Exactly solvable pieces for the mixed-spin (2, 3/2) Heisenberg model on the two-sublattice square-octagon lattice, J = (1, 1)

Spins 2 (A sites) and 3/2 (B sites) sit on the infinite square-octagon lattice (4.8²). Its 2D cell has eight sites (A1 to A4, B1 to B4), and B3(0,−1) is B3 shifted by (0,−1) cells. Each cell's twelve bonds form two symmetry classes:
class 1, J₁ = 1: A1–B3, A1–B4, A2–B1, A2–B2, A3–B1, A3–B2, A4–B3, A4–B4 (making squares)
class 2, J₂ = 1: A1–B1, A2–B3(0,−1), A3–B4(−1,0), A4–B2(1,1) (making dimers)
H = Σ J Sᵢ·Sⱼ counts each bond once, with ħ = 1. Bound the ground-state energy per site, e.

Decimal bounds are rounded outwards (lower ones down, upper ones up). Gaps and percentages come from the printed numbers.

Let cₖ be the mean of ⟨S·S⟩ over class k. The classes have 1 and 1/2 bonds per site, so e = c₁ + (1/2)c₂. An operator inequality on a small piece, averaged over its symmetry copies, constrains c₁ and c₂ in any state. Minimizing e under such constraints gives a lower bound. A piece's sites are numbered as listed, and a sum of spins shares its letter with its quantum number.

Single bonds allow −9/2 ≤ c₁, c₂ ≤ 3 for spins 3/2 and 2, so e ≥ −27/4, with the optimum c = (−9/2, −9/2).

Stars.
(a) On the three-arm star {B1, A1, A2, A3}, K = S₂+S₃+S₄ and T = S₁+K give S₁·K = (1/2)T(T+1) − (1/2)K(K+1) − 15/8, with minimum −21/2 at (K, T) = (6, 9/2) (next −9 at (5, 7/2), then −15/2 at (4, 5/2)). Its bonds 1–3, 1–4 (class 1) and 1–2 (class 2) give 2c₁ + c₂ ≥ −21/2, which the last optimum's −27/2 violates.
By (a), e = (1/2)(2c₁ + c₂) ≥ −21/4, now at c = (−3, −9/2).

Complete multipartite pieces.
(b) On the square {B3, B4, A1, A4} (opposite corners first), K = S₁+S₂, L = S₃+S₄ and T = K+L give K·L = (1/2)T(T+1) − (1/2)L(L+1) − (1/2)K(K+1), with minimum −15 at (K, L, T) = (3, 4, 1) (next −13 at (3, 4, 2)). Its four bonds of class 1 give 4c₁ ≥ −15, which the last optimum's −12 satisfies.
They gain nothing, as c = (−3, −9/2) still satisfies the one inequality kept for these pieces.

Trial states give upper bounds.
Put B1, B2, B3 and B4 down and A1, A2, A3 and A4 up in every cell. Then 8 of 8 and 4 of 4 bonds are antiparallel, so c = (−3, −3) and e ≤ −9/2 = −4.5.
On each antiparallel bond, with i up and j down, now apply exp(−2iθ SˣᵢSʸⱼ), and write s = sin θ, u = cos θ. These gates commute, and a partner of spin S shortens a site's mean spin by u^(2S). Summing 2S over a site's partners gives m = 9 (A1, A2, A3, A4) and 12 (B1, B2, B3, B4). With g = uᵐ⁻¹, a gated bond's ⟨S·S⟩ is multiplied by gᵢgⱼ + s(gᵢ + gⱼ):
  c₁ = −3u¹⁹ − 3su⁸ − 3su¹¹
  c₂ = −3u¹⁹ − 3su⁸ − 3su¹¹
At s = 0.1, c ≈ (−3.29886, −3.29886) and e ≤ −4.9482.
Or isolate the squares {B3, B4, A1, A4} and {B1, B2, A2, A3}, repeated in every cell. Rotation-averaged ground states make all other bonds vanish. On {B3, B4, A1, A4}, the levels are those of (b). So e ≤ (−2 × 15)/8 = −15/4 = −3.75.

Each row keeps the pieces above it, except in the last column. Gaps run from the exact fractions above to the −4.9482 of the gated state, relative to its magnitude.
pieces added | inequalities kept for these pieces (the strongest for each left side) | e ≥ | gap | e ≥ from these and single bonds
single bonds | 4 | −6.7500 | 36% | −6.7500
stars | 3 | −5.2500 | 6.1% | −5.2500
complete multipartite pieces | 1 | −5.2500 | 6.1% | −6.0000
The last column also rests on:
  for complete multipartite pieces, e = (1/2)c₂ + (1/4)(4c₁) ≥ −9/4 − 15/4 = −6
Of the inequalities kept in all rows together, two aren't printed above, as no bound in the table needs them.

So −5.2500 ≤ e ≤ −4.9482. With e ≤ −4.9482, the inequalities above force −3.750 ≤ c₁ ≤ −2.698; c₂ ≤ −2.396.

Varying J₂ alone needs no new inequality. The bound is then a broken line:
J₂ | optimal c | e ≥
0 to 1 | (−15/4, −3) | −15/4 − (3/2)J₂
1 to 2 | (−3, −9/2) | −3 − (9/4)J₂